Stacking of close-packed layers, with J₁, J₂, J₃ and K

An infinite stack of close-packed layers has each layer in position A, B or C, unlike the one below. Let σᵢ = +1 if the step to layer i is A→B, B→C or C→A, and −1 otherwise. The energy is the sum over i of w = −J₁σᵢ₋₁σᵢ − J₂σᵢ₋₂σᵢ − J₃σᵢ₋₃σᵢ − Kσᵢ₋₄σᵢ₋₃σᵢ₋₁σᵢ. Bound the least energy per layer, E₀, over all sequences, for (J₁, J₂, J₃, K) = (1, −1, 1, −1) and (−4, −1, −2, −2).

Call a layer h if its two neighbours have the same position, and c otherwise. Then σ changes sign exactly at the h layers, so the letters fix every term. A sequence is a walk v → v′ on 8 states, the last three symbols, and w(x) is the cost of appending x. For any function u, u(v′) − u(v) telescopes, so E₀ ≥ min [w + u(v′) − u(v)] over all steps. Any cycle's mean cost is an upper bound, and the best u reaches the minimum mean cycle.

For (1, −1, 1, −1), no step is cheaper than appending c to hhh, so E₀ ≥ −1 − 1 − 1 − 1 = −4. Howard's policy iteration chooses one step p from each state, at first the cheapest. It keeps the best cycle, reroutes the states that miss it, and solves u(v) = w − (cycle mean) + u(v′) along p. The next round takes the steps of least w + u(v′). The table gives each round's p, after rerouting, and its u.

v | w(c) | w(h) | p₁ | u₁
ccc | 0 | 0 | h | 4
cch | 0 | 0 | c | 2
chc | 2 | −2 | h | 0
chh | −2 | 2 | c | 2
hcc | −2 | 2 | c | 4
hch | −2 | 2 | c | 0
hhc | 0 | 0 | h | 2
hhh | −4 | 4 | c | 0

Round 1: repeating (hc) = 4H gives E₀ ≤ −2. Take u = u₁. Then no excess Δ = w + u(v′) − u(v) + 2 is negative:

v | u | Δ(c) | Δ(h)
ccc | 4 | 2 | 0
cch | 2 | 0 | 2
chc | 0 | 8 | 0
chh | 2 | 0 | 2
hcc | 4 | 0 | 2
hch | 0 | 0 | 6
hhc | 2 | 4 | 0
hhh | 0 | 0 | 6

Δ vanishes along hch → chc → hch, which repeats (ch), the polytype 4H with layers ABCB, so E₀ = J₂ + K = −2. No other cycle ties. A cheapest fault, …(ch) hch (ch)…, pays 6 on hch → chh. Now vary J₃ alone. As E₀ is concave, certificates at the crossings and limits (not shown) prove the whole table.

a ground state | E₀ | range
(cch) = 6H | (1 + 3J₃)/3 | J₃ ≤ −7/3
(ch) = 4H | −2 | −7/3 ≤ J₃ ≤ 3
(c) = 3C | 1 − J₃ | J₃ ≥ 3

For (−4, −1, −2, −2), no step is cheaper than appending h to ccc, so E₀ ≥ −4 − 1 − 2 − 2 = −9.

v | w(c) | w(h) | p₁ | u₁
ccc | 9 | −9 | h | 0
cch | 3 | −3 | c | 6
chc | 5 | −5 | h | 0
chh | 7 | −7 | h | 6
hcc | 5 | −5 | h | 4
hch | −1 | 1 | c | 2
hhc | 1 | −1 | h | 4
hhh | 3 | −3 | c | 10

Round 1: repeating (hc) = 4H gives E₀ ≤ −3. Take u = u₁. Then no excess Δ = w + u(v′) − u(v) + 3 is negative:

v | u | Δ(c) | Δ(h)
ccc | 0 | 12 | 0
cch | 6 | 0 | 0
chc | 0 | 12 | 0
chh | 6 | 8 | 0
hcc | 4 | 4 | 0
hch | 2 | 0 | 8
hhc | 4 | 4 | 0
hhh | 10 | 0 | 0

Δ vanishes along hhh → hhh, which repeats (h), the polytype 2H with layers AB, so E₀ = J₁ − J₂ + J₃ − K = −3. The only other such cycle, (ch) = 4H, shares no state with it, so there is no residual entropy. Now vary J₃ alone.

a ground state | E₀ | range
(h) = 2H | J₃ − 1 | J₃ ≤ −2
(ch) = 4H | −3 | −2 ≤ J₃ ≤ 2
(chhh) = 8H | (−4 − J₃)/2 | 2 ≤ J₃ ≤ 14/3
(chh) = 9R | (1 − 3J₃)/3 | J₃ ≥ 14/3